The 5gσ level of He⁺ beside an antiproton at R = 6 bohr

An electron in ℝ³ has H = −½Δ − 2/r_A + 1/r_B in atomic units, with A and B fixed 6 apart. In ξ = (r_A+r_B)/6 and η = (r_B−r_A)/6, 5gσ has axial angular momentum m = 0, no node in ξ and 4 nodes in η. We enclose the 5gσ eigenvalue E.

Bounds are rounded outwards (lower ones down, upper ones up). Gaps and percentages come from the printed numbers, unless stated otherwise.

At R = 0 the level is the 5g state of charge 1, at −1/50. At large R, 5gσ becomes A's n = 5 parabolic state with n₁ = 0, n₂ = 4, at −2/25. The united-atom series −1/50 + (4/86625)R² estimates −0.018338, without proof.

With E = −(1/18)p², 2r_Ar_B(H−E) splits into
X = −∂(ξ²−1)∂ + p²(ξ²−1) − 6ξ on ξ > 1 and Y = −∂(1−η²)∂ + p²(1−η²) − 18η on |η| < 1.
Let α be X's lowest eigenvalue, and β Y's fifth. Both grow with p, and they cancel at the p of 5gσ. So any p and λ with α ≥ λ ≥ −β prove E ≥ −(1/18)p², and the reverse inequalities prove the reverse.

For a lower bound take p = 0.577 and λ = −22.3, and put ν = 6/2p = 3000/577 and x = 1.154(ξ−1). Expand in Laguerre functions, f = e^(−x/2) Σ cₖLₖ(x). X is the diagonal 2.308(k+1/2) − ν(ν−1) − 6, plus D†D with D = x d/dx + x/2 − 2423/577. D†D is a sum of squares that link neighbouring k. Dropping the squares that reach k ≥ 4 can only lower X + 22.3. It leaves a diagonal tail ≥ 4.85 and this form, exact in the proof and rounded here:
−4.379c₀² − 2.071c₁² + 0.2365c₂² + 2.545c₃² + (4.199c₀ + c₁)² + (3.199c₁ + 2c₂)² + (2.199c₂ + 3c₃)².
Gaussian elimination, here and below on the exact form, gives the pivots 13.3 (c₀), 7.83 (c₁), 3.85 (c₂), 0.229 (c₃). Each negative one counts an eigenvalue under λ, and with no negative pivot, α ≥ −22.3.

On series Σ (2l+1)uₗPₗ(η) of Legendre polynomials, Y − 22.3 has the form Σ [(2l+1)(l²+l−40.3)uₗ² + 18(l+1)(uₗ−uₗ₊₁)² + 0.332929(l+1)(l+2)(uₗ−uₗ₊₂)²/(2l+3)]. Dropping the squares that reach l ≥ 8 leaves a tail ≥ 31.7 and this symmetric 8×8 band matrix:
l | diagonal | to l+1 | to l+2 | pivot
0 | −22.08 | −18 | −0.2220 | −22.1
1 | −60.50 | −36 | −0.3995 | −45.8
2 | −80.71 | −54 | −0.5707 | −52.7
3 | −70.96 | −72 | −0.7398 | −16.3
4 | −19.22 | −90 | −0.9080 | 294
5 | 86.52 | −108 | −1.076 | 61.0
6 | 257.0 | −126 | – | 64.8
7 | 362.6 | – | – | 110
With 4 negative pivots, β ≥ 22.3 and E ≥ −(1/18)(0.577)² ≥ −0.01850.

For an upper bound keep every square, but set the coefficients with k ≥ 4 or l ≥ 8 to zero, which can only raise α and β. At p = 0.57, λ = −22.6 and ν = 100/19, X + 22.6 gives
−4.698c₀² − 2.418c₁² − 0.1377c₂² + 2.142c₃² + (4.263c₀ + c₁)² + (3.263c₁ + 2c₂)² + (2.263c₂ + 3c₃)² + (1.263c₃)²,
which is about −0.54 at (c₀, c₁, c₂, c₃) = (2, −6, 7, −4), so α < −22.6. Y − 22.6 gives Σ [(2l+1)(l²+l−40.6)uₗ² + 18(l+1)(uₗ−uₗ₊₁)² + 0.3249(l+1)(l+2)(uₗ−uₗ₊₂)²/(2l+3)]:
l | diagonal | to l+1 | to l+2 | pivot
0 | −22.38 | −18 | −0.2166 | −22.4
1 | −61.41 | −36 | −0.3899 | −46.9
2 | −82.23 | −54 | −0.5570 | −54.9
3 | −73.09 | −72 | −0.722 | −20.5
4 | −21.96 | −90 | −0.8861 | 227
5 | 83.17 | −108 | −1.050 | 49.4
6 | 254.3 | −126 | – | 16.9
7 | 503.4 | – | – | −473
With 5 negative pivots, β < 22.6 and E < −0.01805.

Keeping N Laguerre and L Legendre terms, and tuning p, gives these bounds on E. The spreads are the distances between the two bounds on α, and on β, at the true p.
N | L | α spread | β spread | lower | upper | gap/(−E) | time
0 | 0 | – | – | −0.277 | none | – | 6 ms
2 | 6 | 9 | 3 | −0.0214 | −0.0093 | 66% | 10 ms
3 | 8 | 3 | 0.09 | −0.0189 | −0.0164 | 14% | 9 ms
4 | 8 | 0.2 | 0.09 | −0.01837 | −0.01812 | 1.4% | 10 ms
5 | 10 | 0.0005 | 7×10⁻⁵ | −0.01827160 | −0.01827118 | 0.0023% | 10 ms
6 | 12 | 7×10⁻⁶ | 1×10⁻⁸ | −0.0182714658 | −0.0182714607 | 2.8×10⁻⁵% | 9 ms
8 | 12 | 3×10⁻⁸ | 1×10⁻⁸ | −0.018271464707 | −0.018271464674 | 1.8×10⁻⁷% | 10 ms
The first row, with no squares, solves 2p + 3/p − 9/p² = 4. With long cuts but one whole group of squares omitted, the bound is −0.161 without 18(1−η) (781% too low), −0.0222 without D†D (22% too low) and −0.01838 without p²(1−η²) (0.59% too low). The estimate −0.018338 was 0.36% too low.

Uncertified, the eigenfunctions of X and Y for 5gσ have ⟨ξ⟩ = 8.239, ⟨ξ²⟩ = 75.02, ⟨η⟩ = −0.287 and ⟨η²⟩ = 0.571. So ⟨1/r_A⟩ = (1/3)(8.239 − 0.287)/(75.02 − 0.571) = 0.0356, ⟨1/r_B⟩ = (1/3)(8.239 + 0.287)/(75.02 − 0.571) = 0.0382. Their unrounded values give ⟨−½Δ⟩ = 0.0148 and, by the virial theorem, dE/dR = 0.00058.

Stretching the pair in 5gσ, cuts that reach a gap of 0.01% before rounding give:
R | p | N | L | E
3 | 0.30 | 5 | 8 | [−0.019583, −0.019581]
6 | 0.57 | 5 | 10 | [−0.018272, −0.018271]
10 | 0.89 | 6 | 11 | [−0.015998, −0.015997]
15 | 1.3 | 6 | 13 | [−0.015228, −0.015227]
25 | 2.5 | 5 | 15 | [−0.019424, −0.019422]
50 | 8.1 | 3 | 20 | [−0.052138, −0.052136]